Magnetization steps of spins 1 on a sawtooth chain of 4 triangles

All 9 sites have spin s = 1. H = Σ J Sᵢ·Sⱼ over 12 bonds:
J = 3 on 1–2, 2–3, 3–4, 4–5, 5–6, 6–7, 7–8, 8–9
J = 1 on 1–3, 3–5, 5–7, 7–9
Bound the lowest energy E(S) of each total spin. With M the total Sᶻ, which M are provably the ground state's in H − hM?

Bounds on E(S) are rounded outwards (lower ones down, upper ones up), and the largest ε is rounded up. Gaps, steps and percentages come from the printed numbers.

The polarized state has E(9) = 8×3 + 4×1 = 28. A magnon Σ uᵢS⁻ᵢ lowers this by ε if εuᵢ = Σⱼ J sⱼ(uᵢ − uⱼ). Here Σⱼ J sⱼ is 4 on {1,9}, 6 on {2,4,6,8} and 8 on {3,5,7}, which leads to ε(ε⁴ − 24ε³ + 184ε² − 480ε + 225)(ε⁴ − 32ε³ + 356ε² − 1560ε + 2025) = 0. The largest ε is the top root of ε⁴ − 32ε³ + 356ε² − 1560ε + 2025, just under 11.8561. With each spin split into 2s spins 1/2, magnons are bosons whose hard cores and SᶻSᶻ repulsion (J > 0) only raise the energy, so E(9 − k) ≥ 28 − 11.8561k, and ε is the saturation field.

For S = 2, split H − 2.35M into solvable pieces, whose minima add up to a lower bound. S(A) sums the spins on the sites A, and a ⊗ b → c gives the sizes of two spins and of their sum. M′ is a piece's own M:
  1.35 S₁·S₂ − 1.35M′ is least at 1 ⊗ 1 → 0: 1.35×(−2) − 1.35×0 = −2.7; likewise S₈·S₉
  0.65 S₃·S₄ − 0.65M′ is least at 1 ⊗ 1 → 0: 0.65×(−2) − 0.65×0 = −1.3; likewise S₆·S₇
  0.65 S₂·S(1,3) is least at 1 ⊗ 2 → 1: 0.65×(−3) = −1.95; likewise S₈·S(7,9)
  1.35 S₃·S(2,4) is least at 1 ⊗ 2 → 1: 1.35×(−3) = −4.05; likewise S₇·S(6,8)
  2 S₅·S(4,6) − M′ is least at 1 ⊗ 2 → 1: 2×(−3) − 1×1 = −7
  0.5 S(1,2,3)² − M′ is least at spin 0: 0.5×0 − 1×0 = 0; likewise S(7,8,9)²
  0.5 S(3,4,5)² − 0.7M′ is least at spin 0: 0.5×0 − 0.7×0 = 0; likewise S(5,6,7)²
Bonds in several pieces get their full J: 1.35 + 1 + 0.65 = 3 on 1–2, 2–3, 3–4; 2 + 1 = 3 on 4–5 (and bonds equivalent by symmetry). The pieces' fields total 1.35 + 1 = 2.35 on 1, 2, 8, 9; 1 + 0.7 + 0.65 = 2.35 on 3, 4, 6, 7; 1 + 2×0.7 = 2.4 on 5. The field in excess on single spins costs at most 0.05×1 = 0.05. Subtract the squares' s(s+1) terms, 12. The sum is −2×2.7 − 2×1.3 − 2×1.95 − 2×4.05 − 7 − 0.05 − 12 = −39.05, so at M = S, E(S) ≥ −39.05 + 2.35S.

A moment bound minimizes ⟨H⟩ requiring only ⟨O†O⟩ ≥ 0 for spin polynomials O of a given degree (at degree 3, scalars and vectors on connected sites), and that S² acts as S(S+1) in the moments used. From degree 2 it also uses two facts about a sector's lowest state: ⟨[H, Sᵢ·Sⱼ×Sₖ]⟩ = 0, and ⟨[O, [H, O]]⟩ ≥ 0 for O = Σ c Sᵢ·Sⱼ. At S = 2 the sizes are 20 (<0.1 s), 366 (0.3 s) and 1134 (1 s) moments. Certified bounds on E(S), with the pieces retuned for each S:
S | multiplets | magnons ≥ | pieces ≥ | degree 1 ≥ | degree 2 ≥ | degree 3 ≥ | trial ≤
8 | 8 | 16.143 | 15.000 | −0.612 | 15.390 | 16.141 | 16.144
7 | 36 | 4.287 | 2.400 | −10.114 | 4.356 | 4.932 | 4.953
6 | 111 | −7.569 | −9.000 | −18.263 | −5.187 | −4.536 | −4.358
5 | 258 | −19.425 | −18.000 | −25.113 | −13.273 | −12.560 | −12.332
4 | 468 | −31.281 | −26.000 | −30.696 | −19.946 | −19.282 | −19.052
3 | 672 | −43.137 | −32.000 | −35.022 | −25.264 | −24.690 | −24.470
2 | 750 | −54.993 | −34.334 | −38.101 | −29.138 | −28.664 | −28.368
1 | 603 | −66.849 | −36.000 | −40.001 | −31.359 | −31.126 | −31.097
0 | 232 | −78.705 | −36.000 | −39.082 | −31.227 | −30.963 | −30.942

Relative to the spectrum's width, about 28 + 31.097 = 59.097, the worst gaps to the trial energies are 81% for magnons (at S = 0), 13% for pieces (at S = 3), 28% for degree 1 (at S = 8), 1.6% for degree 2 (at S = 5) and 0.50% for degree 3 (at S = 2).

M = S is lowest wherever its trial energy − hS is below the lower bound − hS′ of every other spin S′. That proves these steps below saturation:
  M = 1 between h = 0 and −28.664 + 31.097 = 2.433
  M = 2 between h = −28.368 + 31.126 = 2.758 and −24.69 + 28.368 = 3.678
  M = 3 between h = −24.47 + 28.664 = 4.194 and −19.282 + 24.47 = 5.188
  M = 4 between h = −19.052 + 24.69 = 5.638 and −12.56 + 19.052 = 6.492
  M = 5 between h = −12.332 + 19.282 = 6.95 and −4.536 + 12.332 = 7.796
  M = 6 between h = −4.358 + 12.56 = 8.202 and 4.932 + 4.358 = 9.29
  M = 7 between h = 4.953 + 4.536 = 9.489 and 16.143 − 4.953 = 11.19
  M = 8 between h = 16.144 − 4.932 = 11.212 and 28 − 16.144 = 11.856
The widest of these, at 1/9 of the full M, spans 21% of the saturation field. With the upper and lower bounds swapped, the same test shows that S = 0 is never lowest at any h ≥ 0.